Ground-state conditions on ⟨ZZ⟩ for the transverse-field Ising ferromagnet on a six-coordinated tetragonal net, J = (−1, −1), h = 2.5

Spins 1/2 with Pauli matrices X, Y, Z sit on an infinite six-coordinated tetragonal net. Its 3D cell has four sites (A1 to A4), and A2(−1,0,−1) is A2 shifted by (−1,0,−1) cells. Each cell's twelve bonds form two symmetry classes:
class 1, J₁ = −1: A1–A2, A1–A2(−1,0,−1), A1–A3, A1–A3(0,1,−1), A2–A4, A2–A4(0,1,1), A3–A4, A3–A4(−1,0,1) (making separate nets)
class 2, J₂ = −1: A1–A1(0,0,1), A2–A2(0,0,1), A3–A3(0,0,1), A4–A4(0,0,1) (making chains)
H = Σ J ZᵢZⱼ − h Σ Xᵢ counts each bond once, with h = 2.5. Bound z₁, the mean of ⟨ZZ⟩ over the class-1 bonds, from both sides, for every periodic state that has the least energy per site, e.

Bounds and ranges are rounded outwards (lower ends down, upper ends up). Widths and percentages come from the printed numbers.

Let z₁, z₂ be the means of ⟨ZZ⟩ over each class and x that of ⟨X⟩ over the sites. Then e = −2z₁ − z₂ − 2.5 x. A ground state is stationary, ⟨[H, O]⟩ = 0 for any local O. It is also stable, ⟨P†[H, P]⟩ ≥ 0, as no local operator P can lower its energy (Bratteli–Kishimoto–Robinson). Both conditions are linear in the state, so they survive averaging over symmetries.

Call A1 site 0 and its neighbours A2, A3, A2(−1,0,−1), A3(0,1,−1), A1(0,0,1), A1(0,0,−1) sites 1 to 6. Then
  [H, Z₀]/2i = 2.5 Y₀
  [H, Y₀]/2i = −2.5 Z₀ + X₀Z₁ + X₀Z₂ + X₀Z₃ + X₀Z₄ + X₀Z₅ + X₀Z₆
For P = aZ₀ + ibY₀, stability reads a²(2.5 x) + 2ab(2.5) + b²(2.5 x + 4z₁ + 2z₂) ≥ 0 for all real a and b. So x > 0 and, since |⟨ZZ⟩| ≤ 1, the determinant gives 2.5 x² + 6x ≥ 2.5. That alone proves x ≥ 0.362.
Stationarity of Y₀Z₁, with equivalent strings merged, is
  x + 2.5 ⟨Y₀Y₁⟩ − 2.5 z₁ + ⟨X₀Z₁Z₂⟩ + ⟨X₀Z₁Z₃⟩ + ⟨X₀Z₁Z₄⟩ + ⟨X₀Z₁Z₅⟩ + ⟨X₀Z₁Z₆⟩ = 0.

Any state bounds e from above. These repeat a unit along the given cell vectors, perhaps with commuting or disjoint gates on top, so that interval arithmetic can evaluate them on the infinite lattice.
optimized unit | repeated by | e ≤
four unentangled spins | (1,0,0) (0,1,0) (0,0,1) | −3.5208
four spins with 12 commuting gates exp(−iθSᶻSᶻ), one a bond, in local axes | (1,0,0) (0,1,0) (0,0,1) | −3.5253
one 16-site cluster | (1,0,0) (0,1,0) (0,0,4) | −3.5234
one 16-site cluster joined by four 4-site gates | (1,0,1) (0,1,2) (0,1,−2) | −3.5250

The matrix ⟨P†Q⟩ over any list of operators is positive semidefinite in every state. A ground state averaged over symmetries keeps its energy, so entries can be equated under translations and 16 point operations, and many vanish or coincide by spin symmetries and time reversal. Optimizing over the remaining entries, or moments, is a semidefinite program, whose dual certificate is verified in interval arithmetic. The list is centred on A1, with 1 included, and reach is the sum of an operator's sites' distances from the centre, in bonds. This positivity uses X, Y, Z to reach 3 (225); H's own bond strings to reach 3 (36); other Pauli strings on bonds to reach 1 (48). Stability uses X, Y, Z to reach 1 (21); bond strings to reach 1 (54). The equations come from those short products O of two listed operators whose commutator needs no new moment. Each row minimizes and maximizes z₁, and also e where no trial energy is assumed.
row | constraints | moments | equations | z₁ | width, of the possible 2 | e | seconds for z₁
1 | positivity, and e at most the unentangled state's | 1154 | 0 | 0.762 to 0.866 | 5.2% | ≥ −3.5314 | 3
2 | positivity, and e at most the best trial state's | 1154 | 0 | 0.776 to 0.856 | 4.0% | ≥ −3.5314 | 3
3 | positivity and stationarity, with no trial state | 1154 | 22 | −0.849 to 0.849 | 85% | −3.5313 to 3.5313 | 3
4 | row 3, and stability for P on one site | 1154 | 22 | 0.058 to 0.828 | 39% | −3.5313 to −2.5131 | 4
5 | row 3, and stability for sums of one-site operators | 1154 | 22 | 0.120 to 0.827 | 35% | −3.5313 to −2.6587 | 5
6 | row 5, with bond strings in those sums | 1354 | 46 | 0.154 to 0.823 | 33% | −3.5296 to −2.7383 | 7
7 | row 6 without stationarity | 1354 | 0 | 0.133 to 0.824 | 35% | −3.5304 to −2.7167 | 7
8 | row 6, and e at most the best trial state's | 1354 | 46 | 0.811 to 0.823 | 0.60% | ≥ −3.5296 | 5
9 | row 8 with longer lists | 3151 | 216 | 0.812 to 0.823 | 0.55% | ≥ −3.5286 | 47

Row 9 takes H's own bond strings to reach 5 (126) for positivity and X, Y, Z to reach 2 (81) for stability. The trial energy alone (row 2) leaves a window of 0.08, stability and stationarity alone (row 6) leave 0.669, and together (row 8) they leave 0.012. With no wavefunction at all, the conditions prove e ≤ −2.7383, which is weaker than even the unentangled state.

The rows' certificates aren't printed. Row 9 gives the best lower bound on e, and a trial state the best upper one. So −3.5286 ≤ e ≤ −3.5253, which is 0.0045 to 0.0078 below the unentangled state's −3.5208. Quantum Monte Carlo on 768 sites at temperature 1/10 gives an uncertified −3.5263 ± 0.0006.
The result is 0.812 ≤ z₁ ≤ 0.823, from row 9. The unentangled state has 0.826, which is ruled out, and the best trial state has 0.822. Row 8 also bounds other symmetry-averaged means:
mean | proved range
z₂ | 0.810 to 0.823
x | 0.423 to 0.436
ZZ on A1–A2(−1,0,0) (2 steps apart) | 0.804 to 0.821
ZZ on A1–A4 (2 steps apart) | 0.804 to 0.822
ZZ on A1–A4(−1,0,0) (3 steps apart) | 0.800 to 0.822
ZZ on A1–A2(−1,0,1) (3 steps apart) | 0.800 to 0.821

At other fields, row 6 needs no trial state to give:
h | z₁ | e | width of e's range, relative to its lower end
1 | 0.034 to 0.973 | −3.0837 to −1.2916 | 58%
1.5 | 0.110 to 0.938 | −3.1890 to −1.7832 | 44%
2 | 0.145 to 0.888 | −3.3374 to −2.2624 | 32%
3 | 0.148 to 0.743 | −3.7668 to −3.2149 | 15%
3.5 | 0.137 to 0.646 | −4.0499 to −3.6936 | 8.8%
4.5 | 0.114 to 0.409 | −4.7588 to −4.6589 | 2.1%